The lowest energy per electron in the attractive Hubbard model on a chain with triangles, four-rings and three sites per cell

Spin-½ electrons move on an infinite one-dimensional lattice with sites A, B and C in each cell. Each cell's bonds, with the far end's cell offset in brackets, are of five types:
  α: A–B
  β: B–C
  γ: A–B(1)
  δ: B–B(1)
  ζ: C–A(1)
Coordination numbers are 3 for A, 5 for B, and 2 for C.

  H = −Σ_bonds t T_ij + Σ_sites U d_i,

with T_ij = Σ_σ (c†_iσ c_jσ + h.c.), n_i = n_i↑ + n_i↓ and d_i = n_i↑ n_i↓. Here t = 1 and U = −4. What is the least x = x_c for which H + xN ≥ 0 at every electron number N? Then −x_c is the infimum of the energy per electron.

Bounds are rounded outwards (lower ones down, upper ones up), and Lanczos's values of Δ up. Percentages come from the printed bounds.

A lower bound on x_c. A pair of energy Δ shows that x_c ≥ −Δ/2. At wave number k the one-electron levels solve ε³ + (2 cos k)ε² − (4 + 2 cos k)ε + 2 cos 2k = 0. Apply 2 c†_A↑ c†_A↓ + 4 c†_B↑ c†_B↓ + c†_C↑ c†_C↓, summed over the cells R with phase exp(ikR) at k = 0, to the empty lattice. Lanczos's recursion from this state has the diagonal elements −4, −132/85, ≈−1.3812, ≈−1.2333, ≈−1.5282 and squared couplings 340/21, ≈12.857, ≈8.4849, ≈8.7764. Numbers marked ≈ are rounded from exact fractions, which the later steps use. Two vectors give Δ = −236/85 − √(10816/7225 + 340/21) ≤ −6.9821, and further ones −7.8068, −7.9988 and −8.0548.
A larger basis has every configuration, up to translation, that H reaches in a few steps from a pair within one site. With 159 of them, the lowest Δ is about −8.092 at k = 0, −7.967 at π/6, −7.602 at π/3, −7.041 at π/2, −6.367 at 2π/3, −5.928 at 5π/6 and −5.943 at π. At k = 0 the proved bounds are:
steps | configurations | x_c is at least
1 | 13 | 3.5150
2 | 31 | 3.9272
3 | 51 | 4.0140
4 | 69 | 4.0360
6 | 105 | 4.0451
9 | 159 | 4.0462
Going on to 213 configurations adds nothing at this precision.
One electron at k = 0 has energy at most −3.7448, so x_c ≥ 3.7448, which is no better.

An upper bound. Spread the terms of one cell of H + xN over equivalent places in a cluster operator h, or in several (I, II, …). The whole is then a positive sum of symmetric copies of these, so if the empty state is lowest in each, it is an exact ground state. The table has the least x for which this was proved, with each type of term's total shared equally and with the shares optimized. In equal sharing, each of several clusters counts once for every symmetric copy that it has per cell. Sites are named by position, so B1 is site B of cell 1.
row | sites | bonds | equal weights | optimized | excess over 4.0462 | seconds
(a) | A0 B0 B1; B0 C0 A1 | 1α 1γ 1δ; 1β 1ζ | 6.073 | 4.559 | 13% | 0.1
(b) | A0 B0 C0 B1; B0 C0 A1 B1 | 1α 1β 1γ 1δ; 1α 1β 1δ 1ζ | 5.150 | 4.508 | 11% | 0.2
(c) | C0 A1 B1 B2; B0 C0 A1 B1 | 1α 1γ 1δ 1ζ; 1α 1β 1δ 1ζ | 5.123 | 4.508 | 11% | 0.3
(d) | A0 B0 C0 A1 B1 | 2α 1β 1γ 1δ 1ζ | 4.544 | 4.442 | 9.8% | 0.1
(e) | B0 C0 A1 B1 B2 | 1α 1β 1γ 2δ 1ζ | 4.519 | 4.357 | 7.7% | 0.1
(f) | A0 B0 C0 A1 B1 B2 | 2α 1β 2γ 2δ 1ζ | 4.487 | 4.305 | 6.4% | 0.3
(g) | A0 B0 C0 A1 B1 C1 B2 | 2α 2β 2γ 2δ 1ζ | 4.598 | 4.283 | 5.9% | 1

Row (a), with sites numbered from 1 as listed, has bonds α 12, γ 13, δ 23 in I and β 12, ζ 23 in II. At x = 4.56, take
  h on I = −T_12 − T_13 − T_23 − 3.471 d_1 − 2.059 d_2 − 2.058 d_3 + 3.769 n_1 + 2.128 n_2 + 2.128 n_3.
  h on II = −T_12 − T_23 − 0.529 d_3 + 0.117 d_1 − 4 d_2 + 0.791 n_3 + 0.304 n_1 + 4.56 n_2.
With 1, 2, … electrons the lowest levels are all positive: about 0.51, 0.001, 2.36, 3.55, 7.24, 8.46 on I; 0.0005, 0.001, 0.50, 0.86, 5.03, 6.90 on II. So x_c ≤ 4.56. The table's 4.559 has a separate certificate, not shown, with less rounded coefficients.

Row (b) has bonds α 12, β 23, γ 14, δ 24 in I and α 34, β 12, δ 14, ζ 23 in II. At x = 4.51, take
  h on I = −1.02 T_12 − 0.166 T_23 − T_14 − 0.86 T_24 − 3.74 d_1 − 1.901 d_2 − 1.59 d_4 + 0.315 d_3 + 3.946 n_1 + 2.018 n_2 + 1.815 n_4 + 0.088 n_3.
  h on II = 0.02 T_34 − 0.834 T_12 − 0.14 T_14 − T_23 − 0.26 d_3 − 0.592 d_1 + 0.083 d_4 − 4.315 d_2 + 0.564 n_3 + 0.63 n_1 + 0.047 n_4 + 4.422 n_2.
The levels are all positive: about 0.06, 0.0009, 0.11, 0.52, 2.64, 3.80, 7.56, 8.82 on I; 0.0006, 0.002, 0.10, 0.22, 0.65, 0.92, 4.78, 6.24 on II. So x_c ≤ 4.51. The table's 4.508 has a separate certificate.

Row (e) has bonds α 34, β 12, γ 35, δ 14 45, ζ 23. At x = 4.36, take
  h = −T_34 − T_12 − T_35 − 0.509 T_14 − 0.491 T_45 − T_23 − 4 d_3 − 0.397 d_1 − 2.564 d_4 − 1.039 d_5 − 4 d_2 + 4.36 n_3 + 0.83 n_1 + 2.28 n_4 + 1.25 n_5 + 4.36 n_2.
The levels are all positive: about 0.21, 0.003, 0.59, 0.86, 2.60, 3.37, 6.43, 7.90, 12.00, 14.16. So x_c ≤ 4.36. The table's 4.357 has a separate certificate.

Row (f) has bonds α 12 45, β 23, γ 15 46, δ 25 56, ζ 34. At x = 4.31, take
  h = −0.272 T_12 − 0.728 T_45 − T_23 − 0.816 T_15 − 0.184 T_46 − 0.688 T_25 − 0.312 T_56 − T_34 − 1.81 d_1 − 2.19 d_4 − 1.266 d_2 − 2.789 d_5 + 0.055 d_6 − 4 d_3 + 1.946 n_1 + 2.364 n_4 + 1.459 n_2 + 2.613 n_5 + 0.238 n_6 + 4.31 n_3.
The levels are all positive: about 0.09, 0.004, 0.32, 0.63, 2.01, 2.57, 4.09, 4.68, 7.10, 8.20, 11.93, 13.86. So x_c ≤ 4.31. The table's 4.305 has a separate certificate.

Row (g) is best, and equal weights reach only 4.487. Result: 4.0462 ≤ x_c ≤ 4.283. So no larger complex can lie more than 0.2368 per electron below the best of the trial states. The upper bound comes from row (g), by a separate certificate that is not shown.